Ground-state bootstrap of a soft mode with two components

On the whole of ℝ², with ħ = 1, H = ½(p_x² + p_y²) + V and
  V = −2(x² + y²) − 0.1(x² + y²)² + 0.25(x² + y²)³ + 0.5(x + y).
Bound the ground energy E₀ on both sides.

Bounds, including derived ones, are rounded outwards (lower ones down, upper ones up). Widths and growth factors come from the printed numbers, and keep two significant digits.

Expanded, V = 0.25x⁶ + 0.75x⁴y² + 0.75x²y⁴ + 0.25y⁶ − 0.1x⁴ − 0.2x²y² − 0.1y⁴ − 2x² − 2y² + 0.5x + 0.5y. The ground state is invariant under (x, y) → (y, x). The partial derivatives of V are
  V_x = 1.5x⁵ + 3x³y² + 1.5xy⁴ − 0.4x³ − 0.4xy² − 4x + 0.5
  V_y = 1.5x⁴y + 3x²y³ + 1.5y⁵ − 0.4x²y − 0.4y³ − 4y + 0.5
Stationarity, ⟨[H, O]⟩ = 0, gives
  O = xp_x: ⟨p_x²⟩ = 1.5⟨x⁶⟩ + 3⟨x⁴y²⟩ + 1.5⟨x²y⁴⟩ − 0.4⟨x⁴⟩ − 0.4⟨x²y²⟩ − 4⟨x²⟩ + 0.5⟨x⟩
  O = p_x: 1.5⟨x⁵⟩ + 3⟨x³y²⟩ + 1.5⟨xy⁴⟩ − 0.4⟨x³⟩ − 0.4⟨xy²⟩ − 4⟨x⟩ + 0.5 = 0
So E₀ = ⟨ε⟩, with ε = x⁶ + 3x⁴y² + 3x²y⁴ + y⁶ − 0.3x⁴ − 0.6x²y² − 0.3y⁴ − 4x² − 4y² + 0.75x + 0.75y.

Every state has ⟨O†O⟩ ≥ 0, and the ground state also has ⟨O†[H, O]⟩ ≥ 0, as O cannot lower its energy. For O = ∂_x + W, with a polynomial W, these are ⟨P⟩ ≥ 0 and ⟨N⟩ ≥ 0, where
  P = xV_x + W² − W_x, N = ½V_xx − 2WV_x + 0.5|∇W|², and likewise in the other variables.

From below:
  O = ∂_x + 0.76 − 0.32x + 0.09y − 0.31x² − 0.06xy − 0.3y² + 0.63x³ − 0.03x²y + 0.63xy² − 0.12y³: P₁ = 1.8969x⁶ − 0.0378x⁵y + 3.7947x⁴y² − 0.189x³y³ + 1.9041x²y⁴ − 0.1512xy⁵ + 0.0144y⁶ − 0.3906x⁵ − 0.057x⁴y − 0.765x³y² + 0.0168x²y³ − 0.3636xy⁴ + 0.072y⁵ − 0.7071x⁴ + 0.1698x³y − 0.619x²y² + 0.2262xy³ + 0.0684y⁴ + 1.156x³ − 0.063x²y + 1.1388xy² − 0.2364y³ − 6.2588x² − 0.0888xy − 1.0779y² + 0.6336x + 0.1968y + 0.8976
  O = ∂_y + 0.76 + 0.09x − 0.32y − 0.3x² − 0.06xy − 0.31y² − 0.12x³ + 0.63x²y − 0.03xy² + 0.63y³: P₂ = 0.0144x⁶ − 0.1512x⁵y + 1.9041x⁴y² − 0.189x³y³ + 3.7947x²y⁴ − 0.0378xy⁵ + 1.8969y⁶ + 0.072x⁵ − 0.3636x⁴y + 0.0168x³y² − 0.765x²y³ − 0.057xy⁴ − 0.3906y⁵ + 0.0684x⁴ + 0.2262x³y − 0.619x²y² + 0.1698xy³ − 0.7071y⁴ − 0.2364x³ + 1.1388x²y − 0.063xy² + 1.156y³ − 1.0779x² − 0.0888xy − 6.2588y² + 0.1968x + 0.6336y + 0.8976
  ε − 0.5P₁ − 0.5P₂ = 0.04435x⁶ + 0.0945x⁵y + 0.1506x⁴y² + 0.189x³y³ + 0.1506x²y⁴ + 0.0945xy⁵ + 0.04435y⁶ + 0.1593x⁵ + 0.2103x⁴y + 0.3741x³y² + 0.3741x²y³ + 0.2103xy⁴ + 0.1593y⁵ + 0.01935x⁴ − 0.198x³y + 0.019x²y² − 0.198xy³ + 0.01935y⁴ − 0.4598x³ − 0.5379x²y − 0.5379xy² − 0.4598y³ − 0.33165x² + 0.0888xy − 0.33165y² + 0.3348x + 0.3348y − 0.8976
This is −1.209 plus a sum of squares, whose exact Gram matrix has size 10.
Hence E₀ ≥ −1.209.

From above:
  O = ∂_x + 2.3x − 0.6xy + 0.6y²: N₃ = 1.8x⁶y − 1.8x⁵y² + 3.6x⁴y³ − 3.6x³y⁴ + 1.8x²y⁵ − 1.8xy⁶ − 6.9x⁶ − 13.8x⁴y² − 6.9x²y⁴ − 0.48x⁴y + 0.48x³y² − 0.48x²y³ + 0.48xy⁴ + 5.59x⁴ + 6.34x²y² + 0.75y⁴ − 4.8x²y + 4.8xy² + 17.98x² − 0.12xy + 0.1y² − 2.3x − 1.38y + 0.645
  O = ∂_y + 2.3y + 0.6x² − 0.6xy: N₄ = −1.8x⁶y + 1.8x⁵y² − 3.6x⁴y³ + 3.6x³y⁴ − 1.8x²y⁵ + 1.8xy⁶ − 6.9x⁴y² − 13.8x²y⁴ − 6.9y⁶ + 0.48x⁴y − 0.48x³y² + 0.48x²y³ − 0.48xy⁴ + 0.75x⁴ + 6.34x²y² + 5.59y⁴ + 4.8x²y − 4.8xy² + 0.1x² − 0.12xy + 17.98y² − 1.38x − 2.3y + 0.645
  −ε − 0.17N₃ − 0.17N₄ + 0.03V_x + 0.03V_y = 0.173x⁶ + 0.519x⁴y² + 0.519x²y⁴ + 0.173y⁶ + 0.045x⁵ + 0.045x⁴y + 0.09x³y² + 0.09x²y³ + 0.045xy⁴ + 0.045y⁵ − 0.7778x⁴ − 1.5556x²y² − 0.7778y⁴ − 0.012x³ − 0.012x²y − 0.012xy² − 0.012y³ + 0.9264x² + 0.0408xy + 0.9264y² − 0.2444x − 0.2444y − 0.1893
This is −0.3 plus a sum of squares, whose exact Gram matrix has size 9.
Hence E₀ ≤ 0.3.

Give weight 1 to x and y and weight 3 to each momentum. Both conditions, for all O up to a total weight, and stationarity, for products of two such O, form a semidefinite program in the moments. Its least and greatest ⟨H⟩ bound E₀, and its duals are checked exactly. The width between the bounds is relative to the zero-point energy, E₀ − min V ≈ 2.27.

constraints | free moments | lower | upper | width | seconds
⟨V⟩ with position moments only | 15 | −3.4219 | none | — | 0.02
weight 3, without ⟨O†[H, O]⟩ ≥ 0 | 14 | −1.202 | none | — | 0.03
weight 3 (12 operators) | 19 | −1.202 | 0.19 | 0.61 | 0.05
weight 4 (21 operators) | 34 | −1.1568 | −1.070 | 0.038 | 0.09
weight 5 (33 operators) | 52 | −1.14789 | −1.134 | 0.0061 | 0.3
weight 6 (51 operators) | 70 | −1.1469457 | −1.14663 | 1.4×10⁻⁴ | 1
weight 7 (75 operators) | 97 | −1.14693728 | −1.14693721 | 3.1×10⁻⁸ | 3

Trial states give E₀ ≤ −0.95 (Hartree product) and E₀ ≤ −1.14693724 (44 oscillator states a variable). The bootstrap's upper bound passes the first at weight 4.

With constraints left out at weight 5, each bound's distance from the opposite end of the best interval, [−1.14693728, −1.14693724], grows by the factor in brackets:

restriction | lower | upper
momenta appear in no product | −1.1560 (×9.5) | −0.05 (×85)
no O above weight 3 mixes variables | −1.169 (×23) | −0.30 (×65)
⟨O†O⟩ only without momenta | −2.18 (×1100) | −0.90 (×19)
⟨O†[H, O]⟩ ≥ 0 only to weight 4, stationarity kept | −1.1492 (×2.4) | −1.098 (×3.8)
⟨O†O⟩ only to weight 4 | −1.1544 (×7.8) | −1.090 (×4.4)

The same constraints bound other means. The further columns are uncertified.

mean of | certified at weight 5 | a loose optimum at weight 3, without ⟨O†[H, O]⟩ ≥ 0 | Hartree product state
x | [−0.550, −0.531] | −0.44 | −0.48
x² | [0.6984, 0.7061] | 0.74 | 0.62
xy | [0.2025, 0.2102] | 0.15 | 0.23
x⁴ | [0.989, 1.004] | 1.00 | 0.77
p_x² | [0.940, 0.965] | 0.92 | 0.88

The covariance of x and y is in [−0.100, −0.071], so they are anticorrelated. The variance of x is at least 0.395, so the dipole sum rule makes its polarizability at least 4 × 0.395² ≥ 0.624. The harmonic approximation min V + ½Σω, with min V ≈ −3.422 and ω ≈ 0.72, 4.48, gives −0.822, which is provably too high.